The first electron miniband of an InAs/InP superlattice with four layers in 17.3 nm

At zero in-plane momentum, an electron's envelope u(z) has H = −(d/dz) p (d/dz) + V, with p = (38.1/m) meV nm² for a relative mass m. These model layers repeat without end:

layer | material | d (nm) | V (meV) | m
1 | InP | 2.5 | 600 | 0.08
2 | InAs | 6 | 0 | 0.023
3 | InP | 0.8 | 600 | 0.08
4 | InAs | 8 | 0 | 0.023

Enclose miniband 1 for all Bloch vectors, in meV.

All bounds are rounded outwards (lower ones down, upper ones up). Widths, gaps and percentages come from the printed bounds.

A free (Neumann) cut lets u jump, so it can only lower the levels. A hard (Dirichlet) one forces u = 0, and can only raise them. Neither leaves any dependence on the Bloch vector. Cutting all four interfaces leaves boxes with levels V + p(jπ/d)², from j = 0 if free and j = 1 if hard. Here p ≈ 476.25, 1656.5, 476.25, 1656.5 and pπ²/d² ≈ 752.1, 454.1, 7344, 255.5. Rounded outwards, the free levels start 0, 0 and the hard ones 256, 455.

Cutting through the middles of layers 1 and 3 leaves two wells.

between layers | lowest free levels ≥ | lowest hard levels ≤
1 and 3 | 82.9 | 175.4
3 and 1 | 60.0, 337.2 | 118.2, 518.6

Sorted, these put miniband 1 in [60.0, 118.2] and miniband 2 above 82.9, which doesn't separate them.

Each level is certified by a count. A layer's solution with end values u and w gives ⟨H − E⟩ = a(u² + w²) − 2buw, where q = √(|E − V|/p), a = pq cot qd and b = pq/sin qd (hyperbolic if E < V). Adding these forms gives an exact Schur complement, a cyclic matrix in which neighbouring interfaces couple by −b (the last by +b if u is antiperiodic). So the levels below E number Σ ⌊qd/π⌋, over layers with E > V, plus that matrix's negative pivots (Wittrick–Williams).

By Floquet theory the bottom of miniband 1 is the first periodic level. At E = 68, with p and q unrounded in the later columns:

layer | E − V | q | qd | a | b
1 | −532 | 1.0569 | 2.642 | 508.48 | 72.04
2 | 68 | 0.2026 | 1.216 | 124.47 | 357.96
3 | −532 | 1.0569 | 0.846 | 730.85 | 529.88
4 | 68 | 0.2026 | 1.621 | −16.82 | 336.05

From the interface before layer 1, the diagonal is 491.66, 632.95, 855.32, 714.03 and the corner entry −336.05. These rounded entries have pivots 492, 622, 649, 0.67, of the same signs as the exact ones, so the count is 0 + 0 = 0 and the bottom is above 68.

The top of miniband 1 is the first antiperiodic level. At E = 74.9:

layer | E − V | q | qd | a | b
1 | −525.1 | 1.0500 | 2.625 | 505.354 | 72.827
2 | 74.9 | 0.2126 | 1.276 | 107.020 | 368.140
3 | −525.1 | 1.0500 | 0.840 | 729.165 | 530.663
4 | 74.9 | 0.2126 | 1.701 | −46.163 | 355.253

From the interface before layer 1, the diagonal is 459.191, 612.374, 836.185, 683.002 and the corner entry 355.253. These rounded entries have pivots 459, 601, 611, −0.25, of the same signs as the exact ones, so the count is 0 + 1 = 1 and the top is below 74.9.

Bisecting on the same count gives the levels for each choice of cut:

cut at | bottom ≥ | top ≤ | excess over the last row's width | time
every interface | 0 | 256 | 3637% | –
every barrier | 60.0 | 118.2 | 750% | 0.1 s
middle of layer 1 only | 67.81 | 75.23 | 8.3% | 68 ms on average
middle of layer 2 only | 61.8 | 86.6 | 262% | –
middle of layer 3 only | 62.5 | 111.3 | 612% | –
middle of layer 4 only | 62.4 | 116.7 | 693% | –
no cut | 68.04 | 74.89 | – | 50 ms

The free cut in layer 3 loses about 5.5 at the bottom. Adding γu² just after it and subtracting γu² just before it changes nothing in the uncut crystal, but makes the bound 66.09 at γ = 47, 68.04 at γ = 95 and 54.60 at γ = 190 meV nm. These γ are chosen from the uncut crystal's edge state, as about half, once and twice its p(du/dz)/u ≈ 95.0 there.

With no cut, the bottom is also at most 68.05 and the top at least 74.88, so the width lies in [6.83, 6.85]. Miniband 2 starts in [133.60, 133.61], so the gap above lies in [58.71, 58.73].